Tsirelson's bound for a Bell operator with 5 + 3 observables

Hermitian operators Aᵢ on one system and Bⱼ on another all square to 1. Let E₀ be the least mean of H over all such operators and all states. Does the bound for numbers ±1 still hold?
  (a) H = A₁(B₁ + 2B₂) + A₂(B₁ − 2B₂ + B₃) + A₃(2B₁ − B₂ − B₃) + A₄(B₁ + 2B₃) + A₅(2B₁ − B₃)
  (b) H = A₁(B₁ + B₂) + A₂(B₁ + B₂ − B₃) + A₃(B₁ − B₂ + B₃) + A₄(B₁ − B₃) + A₅(B₁ + B₃)
  (c) H = A₁(B₁ + 2B₂) + A₂(3B₁ − B₂ − 2B₃) + A₃(3B₁ + 2B₂ + 2B₃) + A₄(3B₁ − 2B₃) + A₅(3B₁ − B₃)
  (d) H = A₁(2B₁ + 3B₂) + A₂(3B₁ + B₂ + 3B₃) + A₃(3B₁ − 2B₂ − 3B₃) + A₄(2B₁ − B₃) + A₅(B₁ + 3B₃)

Bounds are rounded outwards (lower ones down, upper ones up). Percentages come from the rounded numbers as printed.

(a) Write H = Σ AᵢCᵢ. With numbers ±1, the best A's give −Σ|Cᵢ|, and B₁ = 1 loses nothing. The signs of the B's give Σ|Cᵢ| = 7 for +++, 11 for ++−, 11 for +−+, 11 for +−−. So classically H ≥ −11.

For operators, with braces for anticommutators,
  C₁² = 5 + 2{B₁, B₂}
  C₂² = 6 − 2{B₁, B₂} + {B₁, B₃} − 2{B₂, B₃}
  C₃² = 6 − 2{B₁, B₂} − 2{B₁, B₃} + {B₂, B₃}
  C₄² = 5 + 2{B₁, B₃}
  C₅² = 5 − 2{B₁, B₃}
Weights are chosen roughly in proportion to 1/√⟨Cᵢ²⟩ at a numerical minimum of ⟨H⟩. The anticommutators cancel or fit into squares: W = 5C₁² + 3C₂² + 3C₃² + 4C₄² + 4C₅² = 101 − 2{B₁, B₂} − 3{B₁, B₃} − 3{B₂, B₃} = 110 − [(1/2)(2B₁ + 2B₂ + 3B₃)² + (1/2)B₃²] ≤ 110. As ⟨AᵢCᵢ⟩² ≤ ⟨Cᵢ²⟩, Cauchy–Schwarz gives ⟨H⟩² ≤ (1/5 + 1/3 + 1/3 + 1/4 + 1/4)·110 = 451/3, and E₀ ≥ −12.2611.

In a singlet, spin components along unit vectors a and b have the mean product −a·b, so an Aᵢ along Cᵢ gives minus its length. With Pauli matrices Z and X, take B₁ = Z, B₂ = −(1/2)Z − (√3/2)X, B₃ = −(1/2)Z + (√3/2)X. Then
  C₁ = −√3 X, of length √3
  C₂ = (3/2)Z + (3√3/2)X, of length 3
  C₃ = 3Z, of length 3
  C₄ = √3 X, of length √3
  C₅ = (5/2)Z − (√3/2)X, of length √7
and ⟨H⟩ = −6 − 2√3 − √7 ≤ −12.1098, which breaks the classical bound.

Hence −12.2611 ≤ E₀ ≤ −12.1098, a gap of 14% of the trial state's violation of the classical bound (12.1098 − 11 = 1.1098).

(b) The signs of the B's give Σ|Cᵢ| = 6 for +++, 8 for ++−, 6 for +−+, 4 for +−−. So classically H ≥ −8.

For operators,
  C₁² = 2 + {B₁, B₂}
  C₂² = 3 + {B₁, B₂} − {B₁, B₃} − {B₂, B₃}
  C₃² = 3 − {B₁, B₂} + {B₁, B₃} − {B₂, B₃}
  C₄² = 2 − {B₁, B₃}
  C₅² = 2 + {B₁, B₃}
Then W = 3C₁² + 2C₂² + 3C₃² + 3C₄² + 4C₅² = 35 + 2{B₁, B₂} + 2{B₁, B₃} − 5{B₂, B₃} = 46 − [(B₁ − 2B₂ − 2B₃)² + (B₂ + B₃)²] ≤ 46. So ⟨H⟩² ≤ (1/3 + 1/2 + 1/3 + 1/3 + 1/4)·46 = 161/2, and E₀ ≥ −√322/2 ≥ −8.9722.

Take B₁ = Z, B₂ = (3/5)Z + (4/5)X, B₃ = −(5/13)Z − (12/13)X. Then
  C₁ = (8/5)Z + (4/5)X, of length 4√5/5
  C₂ = (129/65)Z + (112/65)X, of length √29185/65
  C₃ = (1/65)Z − (112/65)X, of length √12545/65
  C₄ = (18/13)Z + (12/13)X, of length 6√13/13
  C₅ = (8/13)Z − (12/13)X, of length 4√13/13
and ⟨H⟩ ≤ −8.9137, which breaks the classical bound.

Hence −8.9722 ≤ E₀ ≤ −8.9137, a gap of 6.4% of the trial state's violation of the classical bound (8.9137 − 8 = 0.9137).

(c) The signs of the B's give Σ|Cᵢ| = 13 for +++, 19 for ++−, 9 for +−+, 17 for +−−. So classically H ≥ −19.

For operators,
  C₁² = 5 + 2{B₁, B₂}
  C₂² = 14 − 3{B₁, B₂} − 6{B₁, B₃} + 2{B₂, B₃}
  C₃² = 17 + 6{B₁, B₂} + 6{B₁, B₃} + 4{B₂, B₃}
  C₄² = 13 − 6{B₁, B₃}
  C₅² = 10 − 3{B₁, B₃}
Then W = 3C₁² + 2C₂² + 2C₃² + 2C₄² + 2C₅² = 123 + 12{B₁, B₂} − 18{B₁, B₃} + 12{B₂, B₃} = 167 − [2(−3B₁ + 2B₂ − 3B₃)²] ≤ 167. So ⟨H⟩² ≤ (1/3 + 1/2 + 1/2 + 1/2 + 1/2)·167 = 1169/3, and E₀ ≥ −19.7400.

Take B₁ = Z, B₂ = (3/5)Z + (4/5)X, B₃ = −(3/5)Z + (4/5)X. Then
  C₁ = (11/5)Z + (8/5)X, of length √185/5
  C₂ = (18/5)Z − (12/5)X, of length 6√13/5
  C₃ = 3Z + (16/5)X, of length √481/5
  C₄ = (21/5)Z − (8/5)X, of length √505/5
  C₅ = (18/5)Z − (4/5)X, of length 2√85/5
and ⟨H⟩ ≤ −19.6155, which breaks the classical bound.

Hence −19.7400 ≤ E₀ ≤ −19.6155, a gap of 20% of the trial state's violation of the classical bound (19.6155 − 19 = 0.6155).

(d) The signs of the B's give Σ|Cᵢ| = 19 for +++, 15 for ++−, 13 for +−+, 15 for +−−. So classically H ≥ −19.

For operators,
  C₁² = 13 + 6{B₁, B₂}
  C₂² = 19 + 3{B₁, B₂} + 9{B₁, B₃} + 3{B₂, B₃}
  C₃² = 22 − 6{B₁, B₂} − 9{B₁, B₃} + 6{B₂, B₃}
  C₄² = 5 − 2{B₁, B₃}
  C₅² = 10 + 3{B₁, B₃}
Then W = 2C₁² + 2C₂² + 2C₃² + 6C₄² + 3C₅² = 168 + 6{B₁, B₂} − 3{B₁, B₃} + 18{B₂, B₃} = 210 − [3(B₁ − 2B₂ + B₃)² + 12(B₂ − B₃)²] ≤ 210. So ⟨H⟩² ≤ (1/2 + 1/2 + 1/2 + 1/6 + 1/3)·210 = 420, and E₀ ≥ −2√105 ≥ −20.4940.

Take B₁ = Z, B₂ = (1/2)Z + (√3/2)X, B₃ = (1/2)Z + (√3/2)X. Then
  C₁ = (7/2)Z + (3√3/2)X, of length √19
  C₂ = 5Z + 2√3 X, of length √37
  C₃ = (1/2)Z − (5√3/2)X, of length √19
  C₄ = (3/2)Z − (√3/2)X, of length √3
  C₅ = (5/2)Z + (3√3/2)X, of length √13
and ⟨H⟩ = −√3 − √13 − 2√19 − √37 ≤ −20.1381, which breaks the classical bound.

Hence −20.4940 ≤ E₀ ≤ −20.1381, a gap of 31% of the trial state's violation of the classical bound (20.1381 − 19 = 1.1381).